Gap of a frustration-free condensate with 2 modes

N bosons with annihilators a, b have the Hamiltonian H/N, where H = 2B₁†B₁ + B₂†B₂ + B₃†B₃ and
B₁ = 2a² − ab
B₂ = 4a² − b²
B₃ = 2ab − b²
Bound the least nonzero level Δ as N → ∞.

All bounds are rounded outwards (lower ones down, upper ones up). The percentage width comes from the printed bounds.

H is a sum of positive terms hᵢⱼ, one for each pair of particles. On monomials in the creation operators it acts by differentiation, and is an integer matrix. Two particles: H = [[48,−4,−8], [−8,6,−4], [−8,−2,4]] on a²,ab,b². So a pair term has norm 50.

Upper bounds. A condensate φ on which every B vanishes has zero energy. Move one boson to an eigenvector of the weighted sum of ∇B∇Bᵀ/|φ|². That state is an eigenstate of H/N up to an error of order 1/√N, so each nonzero eigenvalue x is at least Δ. For example, by amplitudes a:b,
1:2 has [[88,−44], [−44,22]]/5, x(x − 22) = 0, so Δ ≤ 22.

Lower bounds. H² sums products of pair terms that coincide (≥ 0), share one particle (T) or are disjoint (R ≥ 0). If T + tR ≥ κH for n particles and some fixed t, averaging over the n-subsets of N particles gives T + tR(n − 3)/(N − 3) ≥ κH(N − 2)/(n − 2). For large N the left side is at most H², so Δ ≥ κ/(n − 2). For n = 3, κ is the least generalized eigenvalue away from the zero mode. On the class of connected states on which H acts:
a³,a²b,ab²,b³: H = [[144,−8,−8,0], [−24,60,−12,−24], [−24,−12,16,−12], [0,−8,−4,12]], T = [[13920,−1136,−784,288], [−3408,1576,−248,−384], [−2352,−248,400,−120], [288,−128,−40,120]], κ³ − 131κ² + 3494κ − 21760 = 0, κ = 9.144
So Δ ≥ 9.14.
For n = 4, t = 1, κ is the least generalized eigenvalue away from the zero mode. On the class of connected states on which H acts:
a⁴,a³b,a²b²,ab³,b⁴: H = [[288,−12,−8,0,0], [−48,162,−20,−24,0], [−48,−30,76,−24,−48], [0,−24,−16,30,−24], [0,0,−8,−6,24]], T + R = [[69504,−4560,−2272,480,384], [−18240,20568,−3216,−2928,1536], [−13632,−4824,4736,−1008,−1824], [1920,−2928,−672,1512,−672], [384,384,−304,−168,576]], κ = 22.00
So Δ ≥ 11.0.

Lower bounds on Δ as n grows. Knabe's version uses only the n-particle gap ε and the pair term's norm, and the other columns are κ/(n − 2):
n | largest matrix | gap ε of H ≥ | Knabe (ε − 50)/(n − 2) | t = 0 | t = 1 | t = 100 | seconds
3 | 4 | 20.22 | none | 9.14 | 9.14 | 9.14 | 0.01
4 | 5 | 36.4 | none | 9.29 | 11.0 | 21.48 | 0.02
5 | 6 | 56.02 | 2.00 | 9.40 | 12.6 | 21.77 | 0.01
7 | 8 | 102 | 52/5 | 9.55 | 15.2 | 21.900 | 0.02
10 | 11 | 173.5 | 15.4 | 9.68 | 17.5 | 21.945 | 0.02
15 | 16 | 286.8 | 18.2 | 9.78 | 19.2 | 21.969 | 0.02
25 | 26 | 508.4 | 19.9 | 9.87 | 20.4 | 21.983 | 0.02

So 21.983 ≤ Δ ≤ 22, a width of 0.077% of the upper bound. A worst state (uncertified) at n = 25, t = 100 has mean composition 22:78%, against 20:80% for the best condensate above.